Temple and Schur bounds for Ni₄Fe as a 5-site fragment of the triangular lattice

Sites 1, 3, 4, 5 are Ni²⁺ (s = 1); site 2 is Fe³⁺ (s = 5/2). H = Σ J Sᵢ·Sⱼ over 6 bonds (model values, cm⁻¹):
J = 24 on 2–4
J = 20 on 1–2, 2–3
J = 9 on 3–4
J = 8 on 3–5, 4–5
Bound E(S), the lowest energy of total spin S, and find the ground state's spin.

Bounds are rounded outwards (lower ones down, upper ones up), and the squared elements w and the terms of Schur's sum are rounded up. Errors and differences come from the printed numbers.

With S(…) summing spins, H is H₀ = 9 S₃·S₄ + 20 S(1,3,4)·S₂ plus V = 4 S₂·S₄ + 8 S₃·S₅ + 8 S₄·S₅. If S(3,4), S(1,3,4) and S(1,2,3,4) have spins a, b and c, H₀ has Kambe's levels ε = 4.5 a(a+1) − 10 b(b+1) + 10 c(c+1) − 105.5. Piece by piece,
  8 S₅·S(3,4) ≥ −8×1×(2 + 1) = −24
  4 S₂·S₄ ≥ −4×1×(5/2 + 1) = −14
So V ≥ −24 − 14 = −38.

By Weyl, a sector's nth level is at least its nth ε − 38; ρ is this bound for n = 2. Its first Kambe state has ⟨H⟩ = η ≥ E, where each bond of V adds J × projection factors × the dot product of the groups it joins. V's squared elements w to other states follow from 6j symbols, and only nonzero ones are listed. Temple gives E ≥ η − Σw/(ρ − η) if η < ρ. The Schur complement gives E ≥ L if L < ρ and Σ w/(ε − 38 − L) ≤ η − L.

S = 1/2, 9 multiplets: (a, b, c) = (2, 3, 1/2) at ε = −191, (2, 3, 3/2) at −161, (1, 2, 1/2) at −149, (2, 2, 1/2) at −131, …
  η = −191 + 4×(1/3)×(−10) + 8×(8/9)×(−1) + 8×(8/9)×(−1) = −1967/9, between −218.556 and −218.555, and ρ = −199.
  To (2, 3, 3/2) at −161: w = (8 + 8)²×20/81 < 63.21
  To (1, 2, 1/2) at −149: w = (3×4 + 4×8 − 4×8)²×7/216 < 4.667
  To (2, 2, 1/2) at −131: w = (3×4 − 4×8 − 4×8)²×7/648 < 29.21
  To (2, 2, 3/2) at −101: w = (8 + 8)²×1/81 < 3.161
  Temple: E ≥ −218.556 − 100.248/19.555 ≥ −223.69.
  Schur: L = −222.03 works, as 63.21/23.03 + 4.667/35.03 + 29.21/53.03 + 3.161/83.03 ≤ 2.745 + 0.134 + 0.551 + 0.039 = 3.469 ≤ 3.474.

S = 3/2, 16 multiplets: (a, b, c) = (2, 3, 1/2) at ε = −191, (2, 3, 3/2) at −161, (1, 2, 1/2) at −149, (2, 2, 1/2) at −131, …
  η = −191 + 4×(1/3)×(−10) + 8×(8/9)×(1/2) + 8×(8/9)×(1/2) = −1775/9, between −197.223 and −197.222, and ρ = −199.
  To (2, 3, 3/2) at −161: w = (8 + 8)²×50/81 < 158.1
  To (1, 2, 1/2) at −149: w = (3×4 − 2×8 + 2×8)²×7/216 < 4.667
  To (2, 2, 1/2) at −131: w = (3×4 + 2×8 + 2×8)²×7/648 < 20.92
  To (2, 2, 3/2) at −101: w = (8 + 8)²×5/162 < 7.902
  Temple fails, as η ≥ ρ.
  Schur: L = −211.1 works, as 158.1/12.1 + 4.667/24.1 + 20.92/42.1 + 7.902/72.1 ≤ 13.067 + 0.194 + 0.497 + 0.11 = 13.868 ≤ 13.877.

S = 5/2, 19 multiplets: (a, b, c) = (2, 3, 3/2) at ε = −161, (1, 2, 3/2) at −119, (2, 3, 5/2) at −111, (2, 2, 3/2) at −101, …
  η = −161 + 4×(1/3)×(−17/2) + 8×(14/45)×(3/2) + 8×(14/45)×(3/2) = −2473/15, between −164.867 and −164.866, and ρ = −157.
  To (1, 2, 3/2) at −119: w = (5×4 − 2×8 + 2×8)²×16/375 < 17.07
  To (2, 3, 5/2) at −111: w = (8 + 8)²×14/25 = 143.36
  To (2, 2, 3/2) at −101: w = (5×4 + 2×8 + 2×8)²×16/1125 < 38.46
  To (2, 2, 5/2) at −51: w = (8 + 8)²×7/375 < 4.779
  Temple: E ≥ −164.867 − 203.669/7.866 ≥ −190.76.
  Schur: L = −173.08 works, as 17.07/16.08 + 143.36/24.08 + 38.46/34.08 + 4.779/84.08 ≤ 1.062 + 5.954 + 1.129 + 0.057 = 8.202 ≤ 8.213.

Diagonalization certifies −220.75943 ≤ E(1/2) ≤ −220.75942. Errors from that upper end, relative to η − E ≈ −218.555 + 220.75942 = 2.20442, with Schur and Ritz keeping the lowest Kambe states exactly:
  Weyl: ≥ −229 (374%)
  Temple: ≥ −223.69 (133%)
  1 state: ≥ −222.03 (58%), ≤ −218.555 (100%)
  2 states: ≥ −220.98 (10%), ≤ −220.33 (19%)
  3 states: ≥ −220.94 (8.2%), ≤ −220.39 (17%)
  5 states: ≥ −220.788 (1.3%), ≤ −220.669 (4.1%)
  8 states: ≥ −220.75976 (0.015%), ≤ −220.75842 (0.045%)
Second-order perturbation theory, −218.555 − 63.21/30 − 4.667/42 − 29.21/60 − 3.161/90 ≈ −221.30, is too low by 25% of η − E.

For other spins Weyl gives E(7/2) ≥ −149 from (2, 3, 5/2), E(9/2) ≥ −79 from (2, 3, 7/2), E(11/2) ≥ 11 from (2, 3, 9/2), and no less for the rest. So S = 1/2 is lowest, by between −211.1 + 220.75942 = 9.65942 and −197.222 + 220.75943 = 23.53743 cm⁻¹.